Consistent marginals for the spin-1 XY J₁–J₂ chain with single-ion anisotropy

Each site n ∈ ℤ has a spin Sₙ of length 1 (ħ = 1), and

H = Σₙ [−SˣₙSˣₙ₊₁ − 0.25 SʸₙSʸₙ₊₁ − 0.5 SˣₙSˣₙ₊₂ − 0.125 SʸₙSʸₙ₊₂ + 0.5 (Sᶻₙ)²].

Bound the ground-state energy per site, e, by requiring a cluster's density matrix to look translation invariant.

Gaps and percentages come from the printed, rounded numbers, unless stated otherwise.

On S₁…S₄, sharing each term equally among its copies gives

K = −(1/3) (Sˣ₁Sˣ₂ + Sˣ₂Sˣ₃ + Sˣ₃Sˣ₄) − (1/12) (Sʸ₁Sʸ₂ + Sʸ₂Sʸ₃ + Sʸ₃Sʸ₄) − (1/4) (Sˣ₁Sˣ₃ + Sˣ₂Sˣ₄) − (1/16) (Sʸ₁Sʸ₃ + Sʸ₂Sʸ₄) + (1/8) [(Sᶻ₁)² + (Sᶻ₂)² + (Sᶻ₃)² + (Sᶻ₄)²],

whose translates add up to H. The sectors of K begin at −1.26794 for even parity of the number of steps down from all spins up and −1.26725 for odd. So e ≥ −1.26794 (bounds are verified and rounded outwards). Averaged over translations, the true state has the same reduced density matrix (marginal) on S₁S₂S₃ and S₂S₃S₄, and minimizing ⟨K⟩ under that condition raises the bound to −1.26637. To see what matters, each row below requires one more operator to have the same mean on all its copies in the cluster. Each was picked for its gain and simplicity, from up to 13 tried at that step.

operator | copies' means in the previous optimal density matrix | e ≥ | part of the full gain so far | lost if only this row is dropped (from unrounded values)
(Sᶻₙ)² | 0.444, 0.464, 0.464, 0.444 | −1.26734 | 38% | 85%
SᶻₙSᶻₙ₊₁ | −0.035, −0.027, −0.035 | −1.26727 | 43% | 49%
SʸₙSʸₙ₊₁(Sˣₙ₊₂)² | 0.039, 0.041 | −1.26678 | 74% | 48%
SʸₙSʸₙ₊₁(Sᶻₙ₊₂)² | 0.012, 0.017 | −1.26671 | 78% | 0.2%
SʸₙSʸₙ₊₂ | 0.025, 0.038 | −1.26663 | 83% | 12%
Sᶻₙ(Sᶻₙ₊₁)²Sᶻₙ₊₂ | −0.009, −0.005 | −1.26655 | 89% | 7%
(Sᶻₙ)²Sʸₙ₊₁Sʸₙ₊₂ | 0.014, 0.012 | −1.26652 | 90% | 2%

The multipliers of these conditions add terms that cancel between translates. Rounded, they give the certificate

K′ = −0.33 Sˣ₁Sˣ₂ − 0.34 Sˣ₂Sˣ₃ − 0.33 Sˣ₃Sˣ₄ − 0.08 Sʸ₁Sʸ₂ − 0.09 Sʸ₂Sʸ₃ − 0.08 Sʸ₃Sʸ₄ − 0.25 Sˣ₁Sˣ₃ − 0.25 Sˣ₂Sˣ₄ − 0.09 Sʸ₁Sʸ₃ − 0.035 Sʸ₂Sʸ₄ + 0.06 (Sᶻ₁)² + 0.15 (Sᶻ₂)² + 0.19 (Sᶻ₃)² + 0.1 (Sᶻ₄)² − 0.66 Sᶻ₁Sᶻ₂ + 0.67 Sᶻ₂Sᶻ₃ − 0.01 Sᶻ₃Sᶻ₄ − 0.56 Sʸ₁Sʸ₂(Sˣ₃)² + 0.56 Sʸ₂Sʸ₃(Sˣ₄)² − 0.01 Sʸ₁Sʸ₂(Sᶻ₃)² + 0.01 Sʸ₂Sʸ₃(Sᶻ₄)² − 0.05 Sᶻ₁(Sᶻ₂)²Sᶻ₃ + 0.05 Sᶻ₂(Sᶻ₃)²Sᶻ₄ + 0.02 (Sᶻ₁)²Sʸ₂Sʸ₃ − 0.02 (Sᶻ₂)²Sʸ₃Sʸ₄.

The sectors of K′ begin at −1.26655 for even parity and −1.26611 for odd. So e ≥ −1.26655. The last row's −1.26652 uses the multipliers before rounding, and the full −1.26637 uses all the conditions, in separate certificates.

Matrix-product states of bond dimension χ give e ≤ −1.26468 (χ = 2) and −1.26481 (χ = 4 to 32). The best product state found has −1.26042, so the correlation energy is about 0.00439. The table's three lower bounds impose no condition, equal means for the terms of H, and equal marginals. The gap from the third to −1.26481 is given relative to the correlation energy.

cluster | states | no condition | terms of H | marginals | gap | time
S₁S₂S₃ | 27 | −1.2726 | −1.2726 | −1.2726 | 177% | 0.4 s
S₁…S₄ | 81 | −1.26794 | −1.2666 | −1.26637 | 36% | 0.08 s
S₁…S₅ | 243 | −1.2672 | −1.26508 | −1.26500 | 4.3% | 2 s

Hence −1.26500 ≤ e ≤ −1.26481. The lower bound comes from the marginals on S₁…S₅, by a separate certificate that is not printed. On S₁…S₅, operators outside H close 30% of the gap left at −1.26508.

uncertified mean (a selection) | optimum on 4 spins | on 5 | trial state
SˣₙSˣₙ₊₁ | 0.988 | 0.990 | 0.990
SʸₙSʸₙ₊₁ | 0.034 | 0.030 | 0.029
SˣₙSˣₙ₊₂ | 0.988 | 0.989 | 0.989
SʸₙSʸₙ₊₂ | 0.034 | 0.017 | 0.015
(Sᶻₙ)² | 0.456 | 0.457 | 0.458
SᶻₙSᶻₙ₊₁ | −0.025 | −0.024 | −0.023
SʸₙSʸₙ₊₁(Sˣₙ₊₂)² | 0.032 | 0.030 | 0.029
SʸₙSʸₙ₊₁(Sᶻₙ₊₂)² | 0.012 | 0.013 | 0.013

The optimum has entropy under 0.01 bits on S₁…S₄ but 1.02 on S₁S₂S₃, a drop that no translation-invariant state can have. On S₁…S₅ the drop is 1.0 bits.

With coefficient g on O = (Sᶻₙ)², equal marginals within S₁…S₄ and freshly optimized trial states with χ ≤ 16 give:

g | e ≥ | e ≤ | product state | gap | ⟨O⟩ at the optimum | in the trial state
0.25 | −1.3832 | −1.3818 | −1.3776 | 33% | 0.478 | 0.479
0.5 | −1.26637 | −1.26481 | −1.26042 | 36% | 0.456 | 0.458
0.75 | −1.1552 | −1.1530 | −1.1484 | 48% | 0.434 | 0.437
1 | −1.0498 | −1.0464 | −1.0417 | 72% | 0.409 | 0.416
1.5 | −0.8581 | −0.8493 | −0.8438 | 160% | 0.356 | 0.373